A ground-state bootstrap for the Kitaev–Heisenberg chain

Each cell n ∈ ℤ has two spins ½, with Pauli matrices (Xₙ, Yₙ, Zₙ) and (X′ₙ, Y′ₙ, Z′ₙ), and

H = Σₙ [2 (XₙX′ₙ + Y′ₙYₙ₊₁) + YₙY′ₙ + ZₙZ′ₙ + X′ₙXₙ₊₁ + Z′ₙZₙ₊₁].

Without a trial state, bound ⟨Z′ₙZₙ₊₁⟩ and the energy per cell, e, in every translation-invariant ground state.

Bounds are rounded outwards (lower ones down, upper ones up). Widths and percentages come from the printed bounds.

A ground state is stationary and no local operator A can lower its energy, so ⟨[H, A]⟩ = 0 and ⟨A†[H, A]⟩ ≥ 0. For example,

[H, Xₙ] = 2i(−2Y′ₙ₋₁Zₙ + Z′ₙ₋₁Yₙ + YₙZ′ₙ − ZₙY′ₙ),
[H, Zₙ] = 2i(−X′ₙ₋₁Yₙ + 2Y′ₙ₋₁Xₙ + XₙY′ₙ − 2YₙX′ₙ),
[H, X′ₙ] = 2i(−YₙZ′ₙ + ZₙY′ₙ + Y′ₙZₙ₊₁ − 2Z′ₙYₙ₊₁),
[H, Z′ₙ] = 2i(−2XₙY′ₙ + YₙX′ₙ + 2X′ₙYₙ₊₁ − Y′ₙXₙ₊₁).

A semidefinite program over locally translation-invariant density matrices on four spins (ordered 1, 1′, 2, …) gives only ⟨Z′ₙZₙ₊₁⟩ ≤ 1. Each line adds one equation, or the real part of one inequality, rescaled and with its strings translated to the origin. It was picked for its gain and brevity, from up to 12 violated ones tried at that step. Its value at the previous optimum and the program's new bound follow.
- A = X′₁ − 2X₂ − 2iY′₁Z₂: ⟨16X₁X′₁ + 9Y₁Y′₁ + 9Z₁Z′₁ − 16X′₁X₂ + 22Y′₁Y₂ + 17Z′₁Z₂ + 4Z₁Z₂ + 8Y′₁Y′₂⟩ ≤ −20 (was 17.00), and still ⟨Z′ₙZₙ₊₁⟩ ≤ 1.
- A = Y₁Y′₁: ⟨X′₁X₂ + Z′₁Z₂⟩ ≤ 0 (was 1.92), and now ⟨Z′ₙZₙ₊₁⟩ ≤ 0.353.
- A = X₁X′₁ + 2Y₁Y′₁ − Z₁Z′₁: ⟨5X′₁X₂ + 4Y′₁Y₂ + 5Z′₁Z₂ + 2X₁X₂ + 2Y₁Y₂ − 2Z₁Z₂ + 2X′₁X′₂ + 2Y′₁Y′₂ − 2Z′₁Z′₂⟩ ≤ 0 (was 4.24), and now ⟨Z′ₙZₙ₊₁⟩ ≤ 0.245.
- A = Z′₁ + iX₁Y′₁: ⟨2X₁X′₁ + Y₁Y′₁ − Z₁Z′₁ + X′₁X₂ + 2Y′₁Y₂ + Z′₁Z₂ + X₁X₂⟩ ≤ −2 (was −1.36), and now ⟨Z′ₙZₙ₊₁⟩ ≤ 0.220.

Starting afresh from e ≤ 3.359:
- A = 2Z′₁ − Z₂ − iX′₁Y₂: ⟨6X₁X′₁ + 3Y₁Y′₁ + Z₁Z′₁ + 7X′₁X₂ + 8Y′₁Y₂ − 4Z′₁Z₂ + 2Y₁Y₂ + 2X′₁X′₂⟩ ≤ −5 (was 20.13), and now e ≤ 1.464.
- A = X′₁ − X₂ − iY′₁Z₂: ⟨4X₁X′₁ + 3Y₁Y′₁ + 3Z₁Z′₁ − 6X′₁X₂ + 8Y′₁Y₂ + 7Z′₁Z₂ + 2Z₁Z₂ + 2Y′₁Y′₂⟩ ≤ −6 (was 11.16), and now e ≤ 0.287.
- A = Y₂ − 2iX′₁Z₂ + 2iZ′₁X₂: ⟨18X₁X′₁ + 16Y₁Y′₁ + 9Z₁Z′₁ + 17X′₁X₂ − 8Y′₁Y₂ + 17Z′₁Z₂ − 8Y₁Y₂ + 8X′₁X′₂ − 8Y′₁Y′₂ + 4Z′₁Z′₂⟩ ≤ −8 (was 53.20), and now e ≤ −0.771.
The short conditions tried left ⟨Z′ₙZₙ₊₁⟩ ≥ −1 almost or wholly unchanged.

The state may be averaged over complex conjugation and over the Pauli strings that commute with H, which settles many equations. With the remaining ones that fit the window (for single strings A within it), and the inequalities of all A on k adjacent spins, the bounds are as follows. Widths are those of e, relative to the estimate |e| ≈ 4.75828 from the trial state below.

spins | k | equations | ⟨Z′ₙZₙ₊₁⟩ | e | width / |e| | time
3 | 1 | 0 | −1 to 1 | −5.359 to 0.001 | 113% | 0.08 s
4 | 2 | 0 | −1 to 0.053 | −5.359 to −2.681 | 56% | 0.1 s
5 | 3 | 12 | −0.895 to −0.115 | −5.012 to −3.860 | 24% | 0.5 s
6 | 4 | 36 | −0.893 to −0.198 | −5.012 to −4.240 | 16% | 14 s

A matrix-product state of bond dimension 32 has ⟨Z′ₙZₙ₊₁⟩ = −0.5296 and proves e ≤ −4.75828. On six spins:

conditions | ⟨Z′ₙZₙ₊₁⟩
equations only | −0.898 to 0.945
equations, k = 1 | −0.898 to 0.709
equations, k = 2 | −0.893 to −0.048
equations, k = 3 | −0.893 to −0.129
equations, k = 4 | −0.893 to −0.198
e ≤ −4.75828 only | −0.886 to −0.157
equations, k = 4, e ≤ −4.75828 | −0.744 to −0.271

On six spins positivity alone gives e ≥ −5.012, and commutators add nothing to these digits. Without a trial state, the best bounds are −0.893 ≤ ⟨Z′ₙZₙ₊₁⟩ ≤ −0.198 and −5.012 ≤ e ≤ −4.240. They come from the first table's row for six spins. The programs' certificates are not printed.